An electron and a repulsive charge in a hard sphere with a square-planar field and a magnetic field

In atomic units and without spin, H = ½(p + A)² + 1/r + 0.3(x⁴ − 6x²y² + y⁴), with A = ½(−y, x, 0), in the continuum ball r < 2, with ψ = 0 at its wall. Enclose E, the lowest level with L_z ≡ 2 mod 4 and odd parity in z. Levels are counted within that sector.

Bounds are rounded outwards (lower ones and floors down, upper ones up). Gaps come from the printed numbers.

Split off U = 0.3(x⁴ − 6x²y² + y⁴) + 0.125(x² + y²), which is at least −4.8 in the ball. The rest, including ½L_z, separates, and local energies bound its first levels:
level | orbital (m) | at least | with U = −4.8
1 | 4f (−2) | 5.858 | 1.058
2 | 4f (2) | 7.858 | 3.058
3 | 6h (−2) | 10.634 | 5.834
4 | 6h (2) | 12.634 | 7.834
5 | 5f (−2) | 13.490 | 8.690

Try f = r³(2 − r)Y(3, −2), where Y(ℓ, m) are normalized spherical harmonics with Condon–Shortley signs.
  (x⁴ − 6x²y² + y⁴)Y(3, −2) = r⁴[(8/33)Y(3, 2) − (16√11/429)Y(5, 2) + (0.022839)Y(7, 2) + (4√858/429)Y(7, −6)], and ⟨r⁴⟩ = 528/91.
  (x² + y²)Y(3, −2) = r²[(2/3)Y(3, −2) − (2√11/33)Y(5, −2)], and ⟨r²⟩ = 30/13.
With ⟨½p²⟩ = 55/8 and ⟨1/r⟩ = 11/16, E ≤ 6.875 + 0.6875 − 1 + 5/26 ≤ 6.755, and the variance is 23.79. Temple's bound E ≥ ⟨H⟩ − variance/(ρ − ⟨H⟩) needs a floor ρ under level 2 but above ⟨H⟩, and 3.058 is too low.

To raise it, replace U by sU − 4.8(1 − s), so that every level rises with s. A floor ρ for one level then stays valid at larger s. There, each negative root of (H − ρ)v = μ(H − ρ)²v in a basis gives a floor ρ + 1/μ for one of the levels below (Lehmann). With 200 polynomials, and each s chosen beforehand from their Ritz values:
s | floor used | new floors, from level 1 | seconds, given the matrices
0.15 | 8.690 for level 5 | 1.801, 3.803, 6.575, 8.577 | 0.01
0.5 | 8.577 for level 4 | 3.521, 5.544, 8.288 | 0.01
1 | 8.288 for level 3 | 5.946, 8.038 | 0.01
With ρ = 8.038 as the floor for level 2, the single function f gives E ≥ 6.7548 − 23.79/1.283 ≥ −12. Three orthogonal functions, each normalized, do better:
function | row of H | row of H² | coefficient
r³(2 − r)Y(3, 2) | 8.7548, 0.4220, 0.2196 | 100.433, 8.129, 9.154 | −1
r³(2 − r)Y(3, −2) | 0.4220, 6.7548, 2.7894 | 8.129, 69.414, 127.194 | 20
r³(2 − r)(r − 3/2)Y(3, −2) | 0.2196, 2.7894, 16.7708 | 9.154, 127.194, 534.361 | −5
That mixture has ⟨H⟩ ≈ 2557.3808/426 ≈ 6.0032, ⟨H²⟩ ≈ 15552.638/426 ≈ 36.509 and variance 0.471, so 5.77 ≤ E ≤ 6.01.

Lehmann's lower bound is Temple's for the best mixture. Here it and Ritz's upper bound use polynomials in r, x, y and z that vanish at the wall, and Δ ≈ 2.09 is the distance to level 2.
degree | functions | Lehmann from 8.038 | Ritz | gap/Δ | seconds, given the matrices
4 | 2 | −11 | 7 | 8.6 | 0.004
5 | 4 | 5.79 | 5.98 | 0.091 | 0.003
6 | 8 | 5.80 | 5.98 | 0.086 | 0.003
7 | 12 | 5.880 | 5.967 | 0.042 | 0.004
8 | 20 | 5.894 | 5.954 | 0.029 | 0.004
10 | 40 | 5.94600 | 5.94687 | 4.2e-4 | 0.004
12 | 70 | 5.94637 | 5.94683 | 2.2e-4 | 0.006
14 | 112 | 5.9467990 | 5.9468004 | 6.7e-7 | 0.01
The first floor, 3.058, is below E itself.

The best function has ⟨x⁴ − 6x²y² + y⁴⟩ ≈ −0.499 (f has 0) and ⟨x² + y²⟩ ≈ 1.33 (f has 1.54), and its largest weights are 0.9742 on Y(3, −2), 0.0230 on Y(3, 2), 0.0021 on Y(7, −6), 6.3e-4 on Y(5, 2) and 2.9e-5 on Y(7, 6) (uncertified).

Scaling the applied fields:
factor | steps in s | level 2's floor before | after | lower | upper
0.1 | 1 | 6.478 | 6.964 | 6.75482 | 6.75483
0.3 | 1 | 5.718 | 7.185 | 6.55602 | 6.55603
0.7 | 2 | 4.198 | 7.658 | 6.19149 | 6.19150
1 | 3 | 3.058 | 8.038 | 5.94679 | 5.94681
1.3 | 5 | 1.918 | 8.437 | 5.72616 | 5.72617